Bounds on the lowest ²Eu and ⁴A₂g levels of three electrons on five charges 5/4 (centred square, R = 1.5 bohr)

Three electrons move in the continuum around fixed point charges: X(2), X(3), X(4) and X(5) go round a square, at a distance R from X(1) at its centre, where R = 1.5. In atomic units Ĥ = h₁ + h₂ + h₃ + 1/r₁₂ + 1/r₁₃ + 1/r₂₃, with h = −∇²/2 − (5/4)/r_X(1) − (5/4)/r_X(2) − (5/4)/r_X(3) − (5/4)/r_X(4) − (5/4)/r_X(5). Energies omit the Coulomb energy among the centres, 4·(25/16)/1.5 + 4·(25/16)/2.121 + 2·(25/16)/3 ≈ 8.155. The point group is D4h, with X(1) at (0, 0, 0) and X(2) at (1.50, 0, 0) and the others placed by symmetry. In each of the sectors ²Eu (transforming like x) and ⁴A₂g (transforming like xy(x² − y²)), the levels are E₀ ≤ E₁ ≤ …, with each multiplet counted once. Enclose E₀.

Bounds are rounded outwards (lower ones and ρ down, upper ones up). Percentage gaps come from the printed numbers.

The simplest bound unites the centres. With the hydrogen-like g_A = −∇²/2 − 6.25/r_A, h = (1/5)g_X(1) + (1/5)g_X(2) + (1/5)g_X(3) + (1/5)g_X(4) + (1/5)g_X(5), so dropping the repulsion and filling each g's shells gives at least −43.9453125 for doublets (1s² 2s) and −29.296875 for quartets (1s 2s 2p). The states of h below −0.92 are counted by the eigenvalues above 1 of its Birman–Schwinger kernel. Expanding that in 1425 Sturmians, with a bound on the rest, shows that eigenvalue number 29 is at most 0.97, so there are only 28: 5×a₁g + 5×eu + 2×b₁g + 3×a₂u + 2×b₂g + 2×eg + b₂u + b₁u. Gaussian orbitals |i⟩ approximate those, and 2×eu + 2×a₁g + b₂g + eg more allow for correlation. Bounds on their residuals prove h ≥ Σ eᵢ|i⟩⟨i| − 0.92(1 − P), where P projects on all 37. These are the main ones used below, with their radius about the centre of charge, their mean inverse distance from each kind of centre (which shows where they sit) and their e:

orbital | √⟨r²⟩ | ⟨1/r_X(1)⟩ | ⟨1/r_X(2)⟩ | e
1a₁g | 1.12 | 1.39 | 0.69 | −4.082
1eu | 1.64 | 0.73 | 0.72 | −3.101
1b₁g | 1.88 | 0.60 | 0.75 | −2.526
2a₁g | 1.93 | 1.01 | 0.61 | −2.407
1a₂u | 1.8 | 0.71 | 0.52 | −2.400
1eg | 2.4 | 0.49 | 0.45 | −1.721
2eu | 3.1 | 0.44 | 0.40 | −1.550
3eu | 2.7 | 0.45 | 0.48 | −1.393

Without repulsion a configuration has its bare energy, the sum of its e. Bazley's projection restores part of the repulsion: by Cauchy–Schwarz, 1/r₁₂ is at least the operator that is (Q r₁₂ Q)⁻¹ on a set Q of orbital pairs and 0 elsewhere. One use of it is to split Ĥ into pairs, as half the sum of hᵢ + hⱼ + 2/rᵢⱼ. Each term is then above −6.178 (³Eu) as a triplet and −6.702 (¹A₁g) as a singlet. That gives (3/4)(−6.178 − 6.702) ≥ −9.660 for doublets, which have on average 3/2 pairs of each kind, and (3/2)(−6.178) ≥ −9.267 for quartets, whose three pairs are all triplets. With the three projected repulsions kept together, a state with an electron outside P is only known to lie above the other two electrons' bound plus that electron's −0.92. That is a ceiling on the bounds, at −7.379 − 0.92 = −8.299 for doublets and −6.664 − 0.92 = −7.584 for quartets. With all pairs in Q, the sectors with the lowest bounds are:

sector | lowest configuration | bare | configurations | E₀ ≥
²Eu | (1a₁g)² 1eu | −4.082 − 4.082 − 3.101 = −11.265 | 2250 | −9.388
²B₁g | (1a₁g)² 1b₁g | −4.082 − 4.082 − 2.526 = −10.690 | 1094 | −8.926
²A₁g | (1a₁g)² 2a₁g | −4.082 − 4.082 − 2.407 = −10.571 | 1216 | −8.756
²A₂u | (1a₁g)² 1a₂u | −4.082 − 4.082 − 2.400 = −10.564 | 1064 | −8.751
²B₂g | 1a₁g (1eu)² | −4.082 − 3.101 − 3.101 = −10.284 | 1152 | −8.686
⁴A₂g | 1a₁g (1eu)² | −4.082 − 3.101 − 3.101 = −10.284 | 527 | −8.783
⁴Eu | 1a₁g 1eu 1b₁g | −4.082 − 3.101 − 2.526 = −9.709 | 999 | −8.289
⁴Eg | 1a₁g 1eu 1a₂u | −4.082 − 3.101 − 2.400 = −9.583 | 931 | −8.104
⁴B₂u | 1a₁g 1b₁g 1a₂u | −4.082 − 2.526 − 2.400 = −9.008 | 458 | −7.641
⁴B₁u | 1a₁g 1eu 1eg | −4.082 − 3.101 − 1.721 = −8.904 | 479 | −7.614

The next bare energies in ²Eu are (1a₁g)² 2eu at −9.714, 1a₁g 1eu 1b₁g at −9.709 and 1a₁g 1eu 2a₁g at −9.590. The next bare energies in ⁴A₂g are 1a₁g 1eu 2eu at −8.733, (1eu)² 2a₁g at −8.609 and 1a₁g 1eu 3eu at −8.576. With Q limited to pairs of the lowest orbitals (37 s in all), the ceiling and the first two levels' bounds are:

orbitals | ²Eu ceiling | E₀ ≥ | E₁ ≥ | ⁴A₂g ceiling | E₀ ≥ | E₁ ≥
3 | −8.369 | −9.516 | −9.234 | −7.627 | −8.879 | −8.510
4 | −8.367 | −9.501 | −9.111 | −7.623 | −8.868 | −8.254
5 | −8.335 | −9.469 | −8.966 | −7.608 | −8.850 | −8.239
7 | −8.331 | −9.459 | −8.962 | −7.606 | −8.833 | −8.237
12 | −8.326 | −9.437 | −8.800 | −7.597 | −8.815 | −8.071
17 | −8.319 | −9.428 | −8.537 | −7.595 | −8.810 | −7.813
28 | −8.317 | −9.420 | ceiling | −7.592 | −8.802 | ceiling
32 | −8.308 | −9.409 | ceiling | −7.590 | −8.795 | ceiling
37 | −8.299 | −9.388 | ceiling | −7.584 | −8.783 | ceiling

For a normalized ψ of K symmetrized correlated Gaussians, λ = ⟨Ĥ⟩ is an upper bound and r = (Ĥ − λ)ψ is the residual. If λ < ρ ≤ E₁, then (Ĥ − E₀)(Ĥ − ρ) ≥ 0, which gives Temple's E₀ ≥ λ − ‖r‖²/(ρ − λ). Even with half its kinetic energy, h is certified to stay above −5.1. So with T the electrons' kinetic energy and any s > 0, Ĥ + c ≥ (T + s)/2 for c = 15.3 + s/2. Dividing the product by Ĥ + c discounts the residual's short wavelengths, and gives the weighted bound E₀ ≥ λ − μ(ρ + c)/(ρ − λ) for a certified μ ≥ 2⟨r|(T + s)⁻¹|r⟩. Both norms are rounded up far enough to cover the rounding of λ.

²Eu has ρ = −8.299, s = 2 and c = 16.3:

K | λ | ‖r‖² | μ | Temple's bound | weighted bound | seconds
2 | −9.082 | 3.41 | 0.378 | −13.44 | −12.945 | 0.3
4 | −9.235 | 3.05 | 0.180 | −12.50 | −10.774 | 0.9
8 | −9.287 | 2.27 | 0.0869 | −11.59 | −9.991 | 2.0
16 | −9.315 | 1.42 | 0.0375 | −10.72 | −9.611 | 5.6
32 | −9.328 | 0.973 | 0.0157 | −10.274 | −9.451 | 16
64 | −9.3332 | 0.555 | 0.00488 | −9.870 | −9.3710 | 64
128 | −9.3348 | 0.343 | 0.00152 | −9.666 | −9.3466 | 250

In the last row ρ − λ = 1.0358, so the weighted bound subtracts 0.00152·8.001/1.0358 ≤ 0.0118.

⁴A₂g has ρ = −7.584, s = 2 and c = 16.3:

K | λ | ‖r‖² | μ | Temple's bound | weighted bound | seconds
1 | −8.529 | 3.37 | 0.359 | −12.10 | −11.841 | 0.2
2 | −8.657 | 2.79 | 0.173 | −11.26 | −10.063 | 0.6
4 | −8.723 | 2.02 | 0.0715 | −10.50 | −9.271 | 1.3
8 | −8.747 | 1.56 | 0.0311 | −10.09 | −8.981 | 3.6
16 | −8.7587 | 0.888 | 0.00937 | −9.515 | −8.8283 | 10
32 | −8.7620 | 0.461 | 0.00273 | −9.154 | −8.7822 | 36
64 | −8.76294 | 0.272 | 0.000626 | −8.994 | −8.76757 | 140

In the last row ρ − λ = 1.17894, so the weighted bound subtracts 0.000626·8.716/1.17894 ≤ 0.00463.

Here are the lower bounds together. In brackets is each one's gap to the best upper bound, relative to the ionization energy (the ion's ground energy, from a separate trial function, less this level's upper bound: −7.345 + 9.334 = 1.989 for ²Eu) and the mean electron repulsion (1.438 for ⁴A₂g).

method | ²Eu | ⁴A₂g
united centres | −43.946 (1740%) | −29.297 (1428%)
bare | −11.265 (97%) | −10.284 (106%)
pairs | −9.660 (16%) | −9.267 (35%)
Bazley, 37 orbitals | −9.388 (2.7%) | −8.783 (1.4%)
Temple | −9.666 (17%) | −8.994 (16%)
weighted | −9.3466 (0.59%) | −8.76757 (0.32%)
E₀ ∈ | [−9.3466, −9.3348] | [−8.76757, −8.76294]

⁴A₂g − ²Eu is in [0.56723, 0.58366], and the first row whose bound on ⁴A₂g proves that order is "pairs". Adding at least 8.154 for the centres puts ²Eu above −1.193, at least 1.150 above separated centres with one 1s electron on a charge 5/4, one 1s electron on another charge 5/4 and one 1s electron on another charge 5/4 (−25/32 − 25/32 − 25/32 = −2.34375). Adding at least 8.154 for the centres puts ⁴A₂g above −0.614, at least 1.729 above separated centres with one 1s electron on a charge 5/4, one 1s electron on another charge 5/4 and one 1s electron on another charge 5/4. The lowest doublet is ²Eu, as the same methods give ²B₁g ≥ −8.926, ²A₁g ≥ −8.756, ²A₂u ≥ −8.751 and at least −8.686 in every other sector. The lowest quartet is ⁴A₂g, as the same methods give ⁴Eu ≥ −8.289, ⁴Eg ≥ −8.104, ⁴B₂u ≥ −7.641 and at least −7.614 in every other sector. The last trial functions have these means, which are not bounds (Σ runs over the electrons or their pairs, and equivalent centres are averaged):

state | kinetic energy | r₁₂ | Σ1/rᵢⱼ | Σ1/r_X(1) | Σ1/r_X(2)
²Eu | 3.015 | 2.11 | 1.744 | 3.016 | 2.065
⁴A₂g | 3.471 | 2.36 | 1.438 | 2.573 | 2.091